Raising a lower bound with cutting planes, one fixed square at a time: 6 electrons in 5 orbitals of oxaziridine with its C–O bond stretched to 1.60 Å

Oxaziridine (CH₃NO, SMILES C1NO1), with its C–O bond stretched from 1.38 to 1.60 Å. Bond lengths in Å: C–H4 1.08. We keep 6 electrons in 5 localized RHF/def2-SVP orbitals, and freeze the other 18. Filled in the mean field: 1 = σ(C–H4), 2 = sp(C) + p(O), 3 = p(O). Empty: 4 = σ*(C–O), 5 = σ*(C–H4).

Let a_p and b_p remove an up and a down electron from orbital p, and E_pq = a_p†a_q + b_p†b_q. Then H = Σ h_pq E_pq + ½ Σ (pq|rs) (E_pq E_rs − δ_qr E_ps) is defined by these rounded integrals, with h_pq = h_qp and (pq|rs) = (qp|rs) = (rs|pq). Any others are set to zero. That can drop small repulsion integrals, apart from their mean field, which we add to h. With that and the rounding, this H is only a model of the active space. Energies are in millihartree.
h11 = −2652, h22 = −3082, h33 = −3008, h44 = −2476, h55 = −1716, h12 = −95, h13 = −41, h14 = −115, h15 = −190, h23 = −16, h24 = 247, h25 = −7, h34 = −3, h35 = 31, h45 = −69
(11|11) = 722, (11|22) = 337, (11|33) = 262, (11|44) = 441, (11|55) = 647, (22|22) = 642, (22|33) = 610, (22|44) = 558, (22|55) = 332, (33|33) = 787, (33|44) = 497, (33|55) = 260, (44|44) = 601, (44|55) = 435, (55|55) = 637
(12|12) = 10, (14|14) = 30, (15|15) = 153, (23|23) = 32, (24|24) = 147, (25|25) = 8, (34|34) = 19, (35|35) = 2, (45|45) = 24
(11|12) = 2, (11|13) = −9, (11|14) = 3, (11|15) = 13, (11|23) = 9, (11|24) = 95, (11|25) = 17, (11|34) = 2, (11|35) = 11, (11|45) = 7, (22|12) = 16, (22|13) = 6, (22|14) = 32, (22|15) = 59, (22|24) = −103, (22|25) = −2, (22|35) = −11, (22|45) = 19, (33|12) = 8, (33|13) = 5, (33|14) = 26, (33|15) = 32, (33|24) = −169, (33|25) = −10, (33|34) = 2, (33|35) = −25, (33|45) = 15, (44|12) = 14, (44|13) = 4, (44|14) = 23, (44|15) = 103, (44|24) = 5, (44|25) = 2, (44|35) = −4, (44|45) = 8, (55|13) = −8, (55|15) = −4, (55|23) = 6, (55|24) = 92, (55|25) = 15, (55|35) = 12, (55|45) = 3
(12|13) = 2, (12|14) = 16, (12|15) = 7, (12|23) = 3, (12|24) = 6, (12|25) = 7, (12|45) = 12, (13|14) = 3, (13|15) = 5, (14|15) = 4, (14|23) = 3, (14|24) = −2, (14|25) = 11, (14|45) = 23, (15|23) = −2, (15|24) = 34, (15|25) = −4, (15|35) = −4, (15|45) = −5, (23|25) = 2, (23|34) = −20, (23|35) = −2, (23|45) = 4, (24|25) = 10, (24|35) = 12, (24|45) = −5, (25|45) = 12

E₀ is the lowest energy of this finite-basis H for 6 electrons with total spin 0. ⟨H⟩ is linear in the moments γ_pq = ⟨E_pq⟩ and Γ(pq|rs) = ⟨E_pq E_rs⟩ − δ_qr γ_ps, the spin-free one- and two-electron reduced density matrices (RDMs). As H is real, we can take the state to be real, with γ_pq = γ_qp and Γ(pq|rs) = Γ(rs|pq) = Γ(qp|sr). Minimizing ⟨H⟩ over all values of the moments that meet a chosen set of necessary conditions is a semidefinite program, and gives a lower bound (the variational 2-RDM method, or bootstrap).

Our operators are the excitations E_pq, the triplet excitations M_pq = √6 b_p†a_q, the singlet pairs S_pq = b_q a_p + b_p a_q, the triplet pairs T_pq = √6 a_q a_p, the hole pairs S† and T†, and c_p = √2 a_p and c†. The square roots only clear fractions. Averaging a state over all directions of its spin leaves γ and Γ unchanged, so we always do so, for trial states too. Then γ and Γ determine the averages of our operators' products, through ⟨a_p†a_q⟩ = γ_pq/2, ⟨a_p†b_r†b_s a_q⟩ = [2Γ(pq|rs) + Γ(ps|rq)]/6 and ⟨a_p†a_r†a_s a_q⟩ = [Γ(pq|rs) − Γ(ps|rq)]/6, and the same with a and b exchanged.

The N-representability conditions that we impose are:
- Sum rules, two for the number of electrons and one for the total spin: Σ γ_pp = 6, Σ_r Γ(pq|rr) = 5γ_pq and Σ_r Γ(pr|rq) = −γ_pq.
- The square O†O has ⟨O†O⟩ ≥ 0 for every real combination O of the operators in a chosen basis, so that their moment matrix ⟨A†B⟩ is positive semidefinite. It has a block for each type of operator, and the constant 1 counts as type E. Complete blocks give the P (S, T), Q (S†, T†) and G (E, M) conditions.

For a cubic operator O, the three-body terms cancel in the anticommutator {O†, O} = O†O + OO†, which we take as its square. So ⟨{O†, O}⟩ ≥ 0 is one more condition on the same moments (Erdahl). Cubic operators in the basis get blocks of their own, with entries ⟨{A†, B}⟩. The blocks Ec and Ma hold the products E_pq c_r (spin 1/2) and M_pq a_r (spin 3/2), and if complete they give the T2 condition. Sc and Ta hold S_pq c_r (spin 1/2) and T_pq a_r (spin 3/2), and give T1. Not all are independent, as S_pq c_r + S_qr c_p + S_rp c_q = 0.

This H is small enough to diagonalize, so we do that first. To make a trial state, we take the main kets of the exact lowest state, and optimize and round their amplitudes. This trial state, which we don't normalize, gives an upper bound. In its kets, pq creates the singlet pair a_p†b_q† + a_q†b_p†, and pp creates a_p†b_p†.
ψ = 1000|11 22 33⟩ − 133|11 33 44⟩ − 86|22 33 55⟩ + 23|11 24 33⟩ − 20|15 24 33⟩ − 15|22 33 44⟩ − 14|11 22 44⟩ − 12|14 25 33⟩ + 12|33 44 55⟩ − 8|12 33 44⟩ − 7|11 24 35⟩ − 7|11 33 45⟩ − 5|12 33 55⟩ − 5|13 22 55⟩ + 5|15 33 44⟩ + 4|11 22 35⟩ − 3|11 33 55⟩ + 2|11 35 44⟩ − 2|22 33 45⟩ − 2|24 33 55⟩ + |14 33 55⟩ + |25 33 44⟩
Its energy is U ≈ −10617.002, and its correlation energy, counted from its first ket, is 36. The orbitals hold 1.98, 1.96, 2.00, 0.04 and 0.02 electrons. By the gap we mean U minus the lower bound, and by a gain or loss a rise or fall of the lower bound. We also use E₀ to judge our progress and decide when to stop.

We start with every linear and quadratic operator in the basis. The bound is then −10618.388.

Instead of enlarging the basis, we now add cutting planes: single conditions ⟨{O†, O}⟩ ≥ 0, in which O has up to 5 terms with fixed coefficients. The most violated cut on a few operators is the lowest eigenvector of their moment matrix at the minimizer. We also try 1 − θ times that matrix plus θ times the trial state's, which favours an O that nearly annihilates ψ. The eigenvectors are scaled and rounded to integers.

If the square averages to −v at the minimizer and to s in ψ, then moving the minimizer a fraction v/(v + s) of the way to ψ satisfies the cut. So its gain has the ceiling gap × v/(v + s). At each step we search the cubic operators for small sets that give a violated cut, and shortlist up to ten by cheap estimates that use ψ. We make their cuts for θ = 0, 0.5, 0.8 and 0.95, and discard any that the minimizer satisfies. We try the rest by solving again, and keep the best. Those that we show or work through are picked afterwards: the winner, and a random sample that favours cuts from the same set. Choices are made before rounding, and ties or very near ties are broken arbitrarily. Gains, losses and computed bounds follow from the rounded gaps, so a very small gain or loss shows as zero. Moments, matrix entries, weights and other diagnostics are each rounded from unrounded values, so they can disagree in the last digits, or show as zero when small. Numbers are computed in floating point unless they are called proved. Proved bounds are rounded outwards, and the windows between them come from the printed numbers, as do percentages. By the minimizer we mean the optimal moments, taken near their analytic centre if they aren't unique.

The dual solution is a certificate: it writes ⟨H⟩ as the bound plus nonnegative terms, such as weighted squares. A term's slack is its value in ψ, so the slacks add up to the gap and show where the bound, or ψ, falls short. In a tight certificate, an operator's square can therefore have a large weight only if the operator nearly annihilates ψ. A certificate's split into squares isn't unique, so squares that we quote in different places can come from different splits.

Step 1. The gap is 1.386. We try 25 cuts, and show 6.
The minimizer has Γ(12|45) = −0.020 (−0.013 in ψ; coefficient 24 in ⟨H⟩, counting every term with this moment). For A = M22a4, B = M21a5 and C = M12a5,
⟨{A†, A}⟩ = 3γ22 − 3Γ(22|22) − Γ(22|44) − 2Γ(24|42) = 0.0013
⟨{A†, B}⟩ = Γ(12|54) − Γ(14|52) = 0.0001, ⟨{B†, B}⟩ = 3γ22 − 2Γ(11|22) + Γ(11|55) − Γ(12|21) − Γ(15|51) − 2Γ(22|55) − Γ(25|52) = 0.0004
⟨{A†, C}⟩ = −2Γ(12|45) − Γ(15|42) = 0.027, ⟨{B†, C}⟩ = −3Γ(12|12) = −0.0128, ⟨{C†, C}⟩ = 3γ11 − 2Γ(11|22) − 2Γ(11|55) − Γ(12|21) − Γ(15|51) + Γ(22|55) − Γ(25|52) = 0.144
In ψ, these entries are 0.0022; −0.00088, 0.002; 0.01503, −0.0133, 0.15.
θ | O | ⟨{O†, O}⟩ | in ψ | ceiling | gain
0 | 4A − 2B − C | −0.10 | 0.034 | 1.03 | 0.394
0.5 | 5A − 3B − C | −0.17 | 0.019 | 1.25 | 0.561
0.8 | 5A − 4B − C | −0.19 | 0.016 | 1.28 | 0.738
0.95 | 6A − 5B − C | −0.26 | 0.019 | 1.29 | 0.662
0.95 | 8 M11a5 − M21a4 | −0.28 | 0.057 | 1.15 | 0.372
0.5 | 6 S45c1 + S55c2 | −0.19 | 0.048 | 1.11 | 0.270
We keep the square of 5 M22a4 − 4 M21a5 − M12a5. Since M21a5 takes an electron from the nearly empty σ*(C–H4), and its adjoint puts an electron into the nearly full σ(C–H4), both nearly annihilate ψ, and its square averages to only 0.0020 there.

Step 2. The gap is 0.648. We try 19 cuts, and show 6.
The minimizer has Γ(44|44) = 0.0373 (0.0359 in ψ). For A = M42a4, B = M44a5 and C = M51a4,
⟨{A†, A}⟩ = 3γ44 − Γ(22|44) − 2Γ(24|42) − 3Γ(44|44) = 0.0001
⟨{A†, B}⟩ = 2Γ(24|45) + Γ(25|44) = −0.0015, ⟨{B†, B}⟩ = 3γ44 − 3Γ(44|44) − Γ(44|55) − 2Γ(45|54) = 0.003
⟨{A†, C}⟩ = −2Γ(12|45) − Γ(15|42) = 0.019, ⟨{B†, C}⟩ = 3Γ(15|45) = 0.001, ⟨{C†, C}⟩ = 3γ55 + Γ(11|44) − 2Γ(11|55) − Γ(14|41) − Γ(15|51) − 2Γ(44|55) − Γ(45|54) = 0.15
In ψ, these entries are 0.001995; −0.0008, 0.0044; 0.01503, 0.0014, 0.1516.
θ | O | ⟨{O†, O}⟩ | in ψ | ceiling | gain
0 | 7A + 2B − C | −0.15 | 0.029 | 0.54 | 0.046
0.5 | 8A + 2B − C | −0.19 | 0.025 | 0.57 | 0.052
0.8 | 9A + 2B − C | −0.23 | 0.026 | 0.58 | 0.054
0.5 | 9 M21a5 + M12a5 | −0.20 | 0.072 | 0.48 | 0.023
0.8 | 7 M42a4 + 2 M44a5 − M51a4 − M52a5 | −0.18 | 0.025 | 0.57 | 0.049
0 | 7 M42a4 − M51a4 | −0.11 | 0.039 | 0.48 | 0.040
We keep the square of 9 M42a4 + 2 M44a5 − M51a4.

Step 3. The gap is 0.594. We try 18 cuts, and show 7.
Slack in each block or other part of the certificate, leaving out any that rounds to zero: E 0.25, M 0.04, S 0.06, S† 0.11, T† 0.05, cuts 0.08.
Terms with most slack, taking at most one from each block: the square of E24 + 0.74 E55 + 0.73 E11 − 1.35 + … with weight 168 has 0.16; the square of M22a4 − 0.8 M21a5 − 0.2 M12a5 with weight 115 has 0.07.
The minimizer has γ55 = 0.0175 (0.0165 in ψ). For A = S55c1, B = S15c4, C = S24c1, D = S44c1 and F = S55c2,
⟨{A†, A}⟩ = 8 − 4γ11 − 8γ55 + 4Γ(11|55) + 4Γ(55|55) = 0.00024
⟨{A†, B}⟩ = 2γ45 + 2Γ(14|51) − 2Γ(45|55) = 0.00048, ⟨{B†, B}⟩ = 4 − 2γ11 − 2γ44 − 2γ55 + Γ(11|44) + 2Γ(11|55) + 2Γ(15|51) + Γ(44|55) = 0.0029
⟨{A†, C}⟩ = 4Γ(25|45) = 0.0011, ⟨{B†, C}⟩ = γ25 − Γ(11|25) − Γ(12|51) − Γ(24|45) − Γ(25|44) = −0.0001, ⟨{C†, C}⟩ = 4 − 2γ11 − 2γ22 − 2γ44 + Γ(11|22) + Γ(11|44) + 2Γ(22|44) + 2Γ(24|42) = 0.0076
⟨{A†, D}⟩ = 4Γ(45|45) = 0.0089, ⟨{B†, D}⟩ = 2γ45 − 2Γ(11|45) − 2Γ(14|51) − 2Γ(44|45) = −0.0043, ⟨{C†, D}⟩ = −4γ24 + 2Γ(11|24) + 4Γ(24|44) = −0.027, ⟨{D†, D}⟩ = 8 − 4γ11 − 8γ44 + 4Γ(11|44) + 4Γ(44|44) = 0.192
⟨{A†, F}⟩ = −4γ12 + 4Γ(12|55) = −0.0041, ⟨{B†, F}⟩ = 2Γ(15|42) = 0.0250, ⟨{C†, F}⟩ = −2Γ(15|45) = −0.0003, ⟨{D†, F}⟩ = 0, ⟨{F†, F}⟩ = 8 − 4γ22 − 8γ55 + 4Γ(22|55) + 4Γ(55|55) = 0.197
In ψ, these entries are 0.002714; −0.000253, 0.003554; −0.000708, 0.000766, 0.00889; 0.01376, −0.00264, −0.02587, 0.1978; −0.00576, 0.0233, −0.0009, 0, 0.2003.
θ | O | ⟨{O†, O}⟩ | in ψ | ceiling | gain
0 | 8A − 6B − 4C − D + F | −0.26 | 0.12 | 0.41 | 0.026
0.5 | 7B − 7A + 2C + D − F | −0.21 | 0.071 | 0.44 | 0.027
0.8 | 13B − 10A + 2C − 2F + D | −0.51 | 0.16 | 0.45 | 0.032
0.95 | 14B − 9A − 2F + C + D | −0.45 | 0.14 | 0.45 | 0.026
0 | 11 M11a2 − 5 M52a4 + 5 M52a5 + 2 M51a4 + M12a5 | −0.33 | 0.16 | 0.40 | 0.033
0.8 | 24 M11a2 + 2 M51a4 + M12a5 + M52a5 | −0.70 | 0.15 | 0.49 | 0.009
0.8 | S11c5 + S14c2 − S24c5 + S55c1 | −0.0064 | 0.0039 | 0.37 | 0.013
We keep the square of 11 M11a2 − 5 M52a4 + 5 M52a5 + 2 M51a4 + M12a5. Since M52a4 takes an electron from the nearly empty σ*(C–O), and its adjoint takes an electron from the nearly empty σ*(C–H4), both nearly annihilate ψ, and its square averages to only 0.0030 there.

Step 4. The gap is 0.561. We try 15 cuts, and show 7.
The minimizer has Γ(25|25) = 0.015 (−0.006 in ψ; coefficient 8 in ⟨H⟩) and γ55 = 0.0174 (0.0165 in ψ). For A = S55c1, B = S44c1 and C = S22c1,
⟨{A†, A}⟩ = 8 − 4γ11 − 8γ55 + 4Γ(11|55) + 4Γ(55|55) = 0.00117
⟨{A†, B}⟩ = 4Γ(45|45) = 0.0074, ⟨{B†, B}⟩ = 8 − 4γ11 − 8γ44 + 4Γ(11|44) + 4Γ(44|44) = 0.1917
⟨{A†, C}⟩ = 4Γ(25|25) = 0.0587, ⟨{B†, C}⟩ = 4Γ(24|24) = −1.041, ⟨{C†, C}⟩ = 8 − 4γ11 − 8γ22 + 4Γ(11|22) + 4Γ(22|22) = 7.79
In ψ, these entries are 0.0027; 0.0138, 0.198; −0.025, −1.042, 7.78.
θ | O | ⟨{O†, O}⟩ | in ψ | ceiling | gain
0 | 21A − 6B − C | −1.6 | 1.2 | 0.32 | 0.028
0.5 | 29A − 7B − C | −2.8 | 1.0 | 0.41 | 0.033
0.8 | 34A − 7B − C | −3.6 | 1.1 | 0.43 | 0.033
0.95 | 40A − 7B − C | −4.4 | 1.5 | 0.42 | 0.029
0.5 | 12 S45c1 − 10 S15c4 + 3 S55c2 − S11c4 | −0.51 | 0.35 | 0.33 | 0.007
0 | 4 S55c1 + 3 S11c5 + 3 S14c2 − 2 S24c5 + 2 S45c2 | −0.068 | 0.050 | 0.32 | 0.009
0.8 | S11c5 + S14c2 − S24c5 + S55c1 | −0.0045 | 0.0039 | 0.30 | 0.005
We keep the square of 29 S55c1 − 7 S44c1 − S22c1.

Step 5. The gap is 0.528. We try 24 cuts, and show 9.
The minimizer has Γ(11|14) = 0.005 (0.000 in ψ; coefficient 6 in ⟨H⟩). For A = S14c5, B = S11c5 and C = S24c5,
⟨{A†, A}⟩ = 4 − 2γ11 − 2γ44 − 2γ55 + 2Γ(11|44) + Γ(11|55) + 2Γ(14|41) + Γ(44|55) = 0.00023
⟨{A†, B}⟩ = −4γ14 + 4Γ(11|14) + 2Γ(14|55) = 0.00226, ⟨{B†, B}⟩ = 8 − 8γ11 − 4γ55 + 4Γ(11|11) + 4Γ(11|55) = 0.0022
⟨{A†, C}⟩ = −2γ12 + 2Γ(12|44) + Γ(12|55) + 2Γ(14|42) = −0.0006, ⟨{B†, C}⟩ = 4Γ(12|14) = 0.0025, ⟨{C†, C}⟩ = 4 − 2γ22 − 2γ44 − 2γ55 + 2Γ(22|44) + Γ(22|55) + 2Γ(24|42) + Γ(44|55) = 0.009
In ψ, these entries are 0.00043; 0.00013, 0.0032; −0.00024, 0.0028, 0.008.
θ | O | ⟨{O†, O}⟩ | in ψ | ceiling | gain
0 | 4A − 3B + C | −0.042 | 0.022 | 0.35 | 0.013
0.5 | 3A − 2B + C | −0.021 | 0.010 | 0.36 | 0.012
0.8 | 5A − 2B + C | −0.038 | 0.015 | 0.38 | 0.011
0.95 | 8A − B + C | −0.025 | 0.027 | 0.254 | 0.001
0.5 | 7 M42a4 − 4 M12a4 − 2 M41a4 − M44a5 − M51a4 | −0.11 | 0.050 | 0.36 | 0.019
0.5 | 8 M42a4 − 4 M12a4 − 2 M41a4 − M51a4 | −0.11 | 0.044 | 0.38 | 0.016
0 | 10 S14c5 − 6 S11c5 + 5 S12c5 + 3 S24c5 + S11c4 | −0.33 | 0.12 | 0.39 | 0.016
0.5 | 4 S14c5 − 2 S11c5 − S15c4 | −0.032 | 0.018 | 0.34 | 0.011
0.5 | 3 S14c5 − 2 S11c5 − S15c4 + S24c5 | −0.027 | 0.011 | 0.38 | 0.014
We keep the square of 7 M42a4 − 4 M12a4 − 2 M41a4 − M44a5 − M51a4.

Step 6. The gap is 0.509. We try 17 cuts, and show 6.
The minimizer has Γ(12|41) = −0.0406 (−0.0387 in ψ; coefficient 32 in ⟨H⟩) and γ24 = 0.0402 (0.0386 in ψ; coefficient 494 in ⟨H⟩). For A = S14c5, B = S12c5 and C = S11c4,
⟨{A†, A}⟩ = 4 − 2γ11 − 2γ44 − 2γ55 + 2Γ(11|44) + Γ(11|55) + 2Γ(14|41) + Γ(44|55) = 0.00007
⟨{A†, B}⟩ = −2γ24 + 2Γ(11|24) + 2Γ(12|41) + Γ(24|55) = −0.001897, ⟨{B†, B}⟩ = 4 − 2γ11 − 2γ22 − 2γ55 + 2Γ(11|22) + Γ(11|55) + 2Γ(12|21) + Γ(22|55) = 0.00642
⟨{A†, C}⟩ = 2γ15 − 2Γ(11|15) + 2Γ(14|45) = 0.0030, ⟨{B†, C}⟩ = 2Γ(12|45) = −0.0318, ⟨{C†, C}⟩ = 8 − 8γ11 − 4γ44 + 4Γ(11|11) + 4Γ(11|44) = 0.201
In ψ, these entries are 0.00043; −0.00056, 0.00508; 0.00214, −0.0267, 0.202.
θ | O | ⟨{O†, O}⟩ | in ψ | ceiling | gain
0 | 11A + 7B + C | −0.15 | 0.090 | 0.32 | 0.003
0.5 | 14A + 7B + C | −0.20 | 0.11 | 0.33 | 0.003
0.8 | 21A + 8B + C | −0.38 | 0.19 | 0.34 | 0.003
0.95 | 29A + 8B + C | −0.54 | 0.33 | 0.32 | 0.002
0 | 2 M44a5 − 2 M51a5 − M11a5 + M12a4 − M52a4 | −0.010 | 0.013 | 0.221 | 0.006
0 | 3 M21a5 − 2 M54a5 + M22a5 + M23a5 + M44a5 | −0.010 | 0.0081 | 0.281 | 0.004
We keep the square of 2 M44a5 − 2 M51a5 − M11a5 + M12a4 − M52a4.

Step 7. The gap is 0.503. We try 17 cuts, and show 6.
The minimizer has γ55 = 0.0171 (0.0165 in ψ) and γ12 = 0.0034 (0.0026 in ψ; coefficient −190 in ⟨H⟩). For A = S11c5, B = S13c5 and C = S12c5,
⟨{A†, A}⟩ = 8 − 8γ11 − 4γ55 + 4Γ(11|11) + 4Γ(11|55) = 0.00155
⟨{A†, B}⟩ = −4γ13 + 4Γ(11|13) + 2Γ(13|55) = −0.00164, ⟨{B†, B}⟩ = 4 − 2γ11 − 2γ33 − 2γ55 + 2Γ(11|33) + Γ(11|55) + 2Γ(13|31) + Γ(33|55) = 0.00194
⟨{A†, C}⟩ = −4γ12 + 4Γ(11|12) + 2Γ(12|55) = −0.00231, ⟨{B†, C}⟩ = −2γ23 + 2Γ(11|23) + 2Γ(12|31) + Γ(23|55) = 0.00006, ⟨{C†, C}⟩ = 4 − 2γ11 − 2γ22 − 2γ55 + 2Γ(11|22) + Γ(11|55) + 2Γ(12|21) + Γ(22|55) = 0.0063
In ψ, these entries are 0.00316; −0.00080, 0.0020; −0.0015, 0, 0.0051.
θ | O | ⟨{O†, O}⟩ | in ψ | ceiling | gain
0 | 3A + 2B + C | −0.0053 | 0.023 | 0.094 | 0.001
0.5 | 2A + 2B + C | −0.0019 | 0.013 | 0.064 | 0.000
0 | 17 S11c5 + 10 S13c5 + 5 S12c5 − S22c5 | −0.25 | 0.36 | 0.206 | 0.003
0 | 16 S11c5 + 9 S13c5 + 5 S12c5 + 5 S55c1 − S22c5 | −0.29 | 0.34 | 0.232 | 0.004
0 | 5 S11c5 + 2 S13c5 − 2 S15c2 − 2 S15c3 | −0.018 | 0.060 | 0.116 | 0.001
0.8 | 6 S11c5 + 6 S55c1 + 5 S13c5 − 4 S24c1 − S44c1 | −0.045 | 0.10 | 0.156 | 0.000
We keep the square of 16 S11c5 + 9 S13c5 + 5 S12c5 + 5 S55c1 − S22c5.

Step 8. The gap is 0.499. We try 19 cuts, and show 5.
The minimizer has Γ(12|45) = −0.0153 (−0.0133 in ψ; coefficient 24 in ⟨H⟩). For A = M22a4, B = M21a5 and C = M12a5,
⟨{A†, A}⟩ = 3γ22 − 3Γ(22|22) − Γ(22|44) − 2Γ(24|42) = 0.00260
⟨{A†, B}⟩ = Γ(12|54) − Γ(14|52) = −0.000493, ⟨{B†, B}⟩ = 3γ22 − 2Γ(11|22) + Γ(11|55) − Γ(12|21) − Γ(15|51) − 2Γ(22|55) − Γ(25|52) = 0.00125
⟨{A†, C}⟩ = −2Γ(12|45) − Γ(15|42) = 0.01829, ⟨{B†, C}⟩ = −3Γ(12|12) = −0.00917, ⟨{C†, C}⟩ = 3γ11 − 2Γ(11|22) − 2Γ(11|55) − Γ(12|21) − Γ(15|51) + Γ(22|55) − Γ(25|52) = 0.1516
In ψ, these entries are 0.00221; −0.00088, 0.00199; 0.01503, −0.01331, 0.1502.
θ | O | ⟨{O†, O}⟩ | in ψ | ceiling | gain
0 | 6A − 5B − C | −0.0052 | 0.019 | 0.107 | 0.001
0.95 | 12 M22a4 − 9 M21a5 + 3 M42a4 − 2 M12a5 − M41a4 | −0.081 | 0.057 | 0.293 | 0.010
0.8 | 6 M22a4 − 5 M21a5 − M12a5 + M42a4 | −0.013 | 0.017 | 0.216 | 0.005
0 | 24 M42a4 + 13 M22a4 − 3 M51a4 − 2 M12a5 + M42a5 | −0.37 | 0.40 | 0.240 | 0.004
0.5 | 11 S14c5 − 9 S25c1 − 3 S45c1 − 2 S45c2 − S55c2 | −0.12 | 0.085 | 0.292 | 0.003
We keep the square of 12 M22a4 − 9 M21a5 + 3 M42a4 − 2 M12a5 − M41a4.

Step 9. The gap is 0.489. We try 18 cuts, and show 8.
The minimizer has Γ(11|24) = 0.0799 (0.0769 in ψ; coefficient 190 in ⟨H⟩) and Γ(44|55) = 0.0040 (0.0022 in ψ). For A = M21a5, B = M54a5, C = M23a5, D = M41a5 and F = M51a4,
⟨{A†, A}⟩ = 3γ22 − 2Γ(11|22) + Γ(11|55) − Γ(12|21) − Γ(15|51) − 2Γ(22|55) − Γ(25|52) = 0.00093
⟨{A†, B}⟩ = −Γ(12|54) − 2Γ(14|52) = 0.00086, ⟨{B†, B}⟩ = 3γ55 − Γ(44|55) − 2Γ(45|54) − 3Γ(55|55) = 0.00125
⟨{A†, C}⟩ = −Γ(12|23) − 2Γ(13|22) + Γ(13|55) − Γ(15|53) = −0.00181, ⟨{B†, C}⟩ = −Γ(23|45) − 2Γ(25|43) = 0.00057, ⟨{C†, C}⟩ = 3γ22 − 2Γ(22|33) − 2Γ(22|55) − Γ(23|32) − Γ(25|52) + Γ(33|55) − Γ(35|53) = 0.0060
⟨{A†, D}⟩ = 3γ24 − 2Γ(11|24) − Γ(12|41) − 2Γ(24|55) − Γ(25|54) = 0.00050, ⟨{B†, D}⟩ = −3Γ(14|54) = 0.00063, ⟨{C†, D}⟩ = −2Γ(13|24) − Γ(14|23) = −0.0008, ⟨{D†, D}⟩ = 3γ44 − 2Γ(11|44) + Γ(11|55) − Γ(14|41) − Γ(15|51) − 2Γ(44|55) − Γ(45|54) = 0.0018
⟨{A†, F}⟩ = −3Γ(25|45) = −0.0007, ⟨{B†, F}⟩ = Γ(14|45) − Γ(15|44) + 3Γ(15|55) = 0.0079, ⟨{C†, F}⟩ = 0, ⟨{D†, F}⟩ = −3Γ(45|45) = −0.005, ⟨{F†, F}⟩ = 3γ55 + Γ(11|44) − 2Γ(11|55) − Γ(14|41) − Γ(15|51) − 2Γ(44|55) − Γ(45|54) = 0.151
In ψ, these entries are 0.00199; 0.00083, 0.00159; −0.00088, 0.00069, 0.0050; 0.00029, −0.00012, −0.0007, 0.0024; 0.0005, 0.0052, 0, −0.0103, 0.152.
θ | O | ⟨{O†, O}⟩ | in ψ | ceiling | gain
0 | 12A − 12B + 5C + 4D + F | −0.18 | 0.22 | 0.220 | 0.003
0.5 | 13B − 11A − 5C − 4D − F | −0.18 | 0.20 | 0.232 | 0.003
0.8 | 14B − 11A − 5C − 4D − F | −0.19 | 0.21 | 0.232 | 0.003
0.95 | 16B − 12A − 5C − 4D − F | −0.23 | 0.25 | 0.234 | 0.003
0 | 19 M42a4 − 11 M21a5 + 5 M44a5 − 3 M51a4 − M12a5 | −0.21 | 0.32 | 0.194 | 0.009
0.95 | 2 S11c5 − S15c3 − S24c5 + S55c1 | −0.0010 | 0.0052 | 0.079 | 0.000
0.95 | 21 S15c4 − 8 S55c1 + 7 S15c2 − 3 S55c2 + S44c1 | −0.19 | 0.12 | 0.30 | 0.005
0 | 6 S15c4 + 3 S15c2 − 2 S55c1 − S55c2 | −0.016 | 0.027 | 0.182 | 0.005
We keep the square of 19 M42a4 − 11 M21a5 + 5 M44a5 − 3 M51a4 − M12a5.

Step 10. The gap is 0.480. We try 23 cuts, and show 7.
The minimizer has Γ(11|14) = 0.006 (0.000 in ψ; coefficient 6 in ⟨H⟩). For A = S14c5, B = S11c5 and C = S15c3,
⟨{A†, A}⟩ = 4 − 2γ11 − 2γ44 − 2γ55 + 2Γ(11|44) + Γ(11|55) + 2Γ(14|41) + Γ(44|55) = 0.00033
⟨{A†, B}⟩ = −4γ14 + 4Γ(11|14) + 2Γ(14|55) = 0.001055, ⟨{B†, B}⟩ = 8 − 8γ11 − 4γ55 + 4Γ(11|11) + 4Γ(11|55) = 0.00187
⟨{A†, C}⟩ = γ34 − Γ(11|34) − Γ(13|41) + Γ(35|54) = 0.00008, ⟨{B†, C}⟩ = 2γ13 − 2Γ(11|13) + 2Γ(15|53) = 0.00203, ⟨{C†, C}⟩ = 4 − 2γ11 − 2γ33 − 2γ55 + Γ(11|33) + 2Γ(11|55) + 2Γ(15|51) + Γ(33|55) = 0.0038
In ψ, these entries are 0.00043; 0.00013, 0.0032; −0.0001, 0.0016, 0.0038.
θ | O | ⟨{O†, O}⟩ | in ψ | ceiling | gain
0 | 3A − 2B + C | −0.0061 | 0.012 | 0.162 | 0.001
0.5 | 4A − 2B + C | −0.0078 | 0.014 | 0.172 | 0.001
0 | 5 M21a5 − 2 M11a5 − 2 M41a5 − M11a4 + M23a5 | −0.013 | 0.031 | 0.142 | 0.003
0.95 | 7 M12a4 + 6 M44a5 − 3 M52a4 − M11a4 − M42a5 | −0.030 | 0.066 | 0.150 | 0.001
0.5 | 6 M44a5 + 5 M12a4 − 4 M52a4 − 3 M54a5 − M42a5 | −0.045 | 0.071 | 0.186 | 0.001
0.8 | 5 S14c5 + S12c5 − S15c4 | −0.011 | 0.010 | 0.251 | 0.001
0.5 | 4 S14c5 + S12c5 − S15c4 | −0.0089 | 0.0075 | 0.260 | 0.001
We keep the square of 5 M21a5 − 2 M11a5 − 2 M41a5 − M11a4 + M23a5.

Step 11. The gap is 0.477. We try 17 cuts, and show 6.
The minimizer has Γ(12|45) = −0.0165 (−0.0133 in ψ; coefficient 24 in ⟨H⟩) and Γ(44|55) = 0.0040 (0.0022 in ψ). For A = M22a4, B = M54a5, C = M21a5, D = M23a5 and F = M12a5,
⟨{A†, A}⟩ = 3γ22 − 3Γ(22|22) − Γ(22|44) − 2Γ(24|42) = 0.00332
⟨{A†, B}⟩ = Γ(22|55) + 2Γ(25|52) = −0.00172, ⟨{B†, B}⟩ = 3γ55 − Γ(44|55) − 2Γ(45|54) − 3Γ(55|55) = 0.00085
⟨{A†, C}⟩ = Γ(12|54) − Γ(14|52) = −0.00082, ⟨{B†, C}⟩ = −Γ(12|54) − 2Γ(14|52) = 0.00071, ⟨{C†, C}⟩ = 3γ22 − 2Γ(11|22) + Γ(11|55) − Γ(12|21) − Γ(15|51) − 2Γ(22|55) − Γ(25|52) = 0.00131
⟨{A†, D}⟩ = Γ(23|45) − Γ(25|43) = 0.00013, ⟨{B†, D}⟩ = −Γ(23|45) − 2Γ(25|43) = 0.00056, ⟨{C†, D}⟩ = −Γ(12|23) − 2Γ(13|22) + Γ(13|55) − Γ(15|53) = −0.00165, ⟨{D†, D}⟩ = 3γ22 − 2Γ(22|33) − 2Γ(22|55) − Γ(23|32) − Γ(25|52) + Γ(33|55) − Γ(35|53) = 0.0063
⟨{A†, F}⟩ = −2Γ(12|45) − Γ(15|42) = 0.0208, ⟨{B†, F}⟩ = −Γ(12|45) − 2Γ(15|42) = −0.0080, ⟨{C†, F}⟩ = −3Γ(12|12) = −0.0098, ⟨{D†, F}⟩ = −3Γ(12|32) = 0.0015, ⟨{F†, F}⟩ = 3γ11 − 2Γ(11|22) − 2Γ(11|55) − Γ(12|21) − Γ(15|51) + Γ(22|55) − Γ(25|52) = 0.150
In ψ, these entries are 0.002205; −0.0011142, 0.001587; −0.000881, 0.000834, 0.001989; 0, 0.000694, −0.000875, 0.00498; 0.015033, −0.009958, −0.013306, 0.00009, 0.1502.
θ | O | ⟨{O†, O}⟩ | in ψ | ceiling | gain
0 | 7A + 7B − 6C − 2D − F | −0.082 | 0.051 | 0.294 | 0.002
0.5 | 6C − 6A − 4B + 2D + F | −0.051 | 0.024 | 0.32 | 0.004
0.8 | 13C − 12A − 6B + 3D + 2F | −0.17 | 0.074 | 0.33 | 0.005
0.95 | 6C − 6A − 2B + F + D | −0.029 | 0.016 | 0.31 | 0.005
0.5 | 4 M22a4 + 2 M11a4 + 2 M54a5 − M41a5 + M52a5 | −0.016 | 0.010 | 0.294 | 0.002
0.5 | 5 S11c5 − 2 S15c3 − 2 S24c5 + 2 S55c1 − S15c2 | −0.012 | 0.029 | 0.140 | 0.001
We keep the square of 6 M21a5 − 6 M22a4 − 2 M54a5 + M12a5 + M23a5.

Steps 12 and 13, showing only what we keep:
step | gap | θ | O | ⟨{O†, O}⟩ | in ψ | ceiling | gain
12 | 0.472 | 0 | 8 S11c5 − 4 S15c3 − 3 S12c4 + 2 S12c5 − S22c5 | −0.062 | 0.040 | 0.287 | 0.009
13 | 0.463 | 0 | 6 S15c4 + 3 S15c2 − 2 S55c1 − S55c2 | −0.022 | 0.027 | 0.208 | 0.010

With 13 cuts, the bound is −10617.455 and the gap is 0.453. We stop here, because our limited search finds no candidate that gains much, though a wider one might. These are the cuts' weights in the final certificate, and what each is now worth:
step | gain when added | weight now | loss if removed now
1 | 0.738 | 0.018 | 0.000
2 | 0.054 | 0 | 0.000
3 | 0.033 | 0 | 0.000
4 | 0.033 | 0.034 | 0.034
5 | 0.019 | 0.21 | 0.010
6 | 0.006 | 0.16 | 0.000
7 | 0.004 | 0 | 0.000
8 | 0.010 | 0.41 | 0.017
9 | 0.009 | 0.072 | 0.012
10 | 0.003 | 0 | 0.000
11 | 0.005 | 0.72 | 0.019
12 | 0.009 | 0.26 | 0.010
13 | 0.010 | 0.85 | 0.010
Putting the cuts' terms into the basis instead (29 more operators), so that the solver can choose the coefficients, leaves a gap of 0.366.

Completing every cubic block would leave a gap of 0.026.

The sum-of-squares certificate for the conditions that we chose, rounded to rational numbers and verified in exact arithmetic, proves E₀ ≥ −10617.455.

With the trial state, we have proved −10617.455 ≤ E₀ ≤ −10617.001, a window of 0.454, or 1.3% of ψ's correlation energy. Our earlier diagonalization gave E₀ ≈ −10617.027, so the lower bound is off by 0.428 and the upper by 0.026.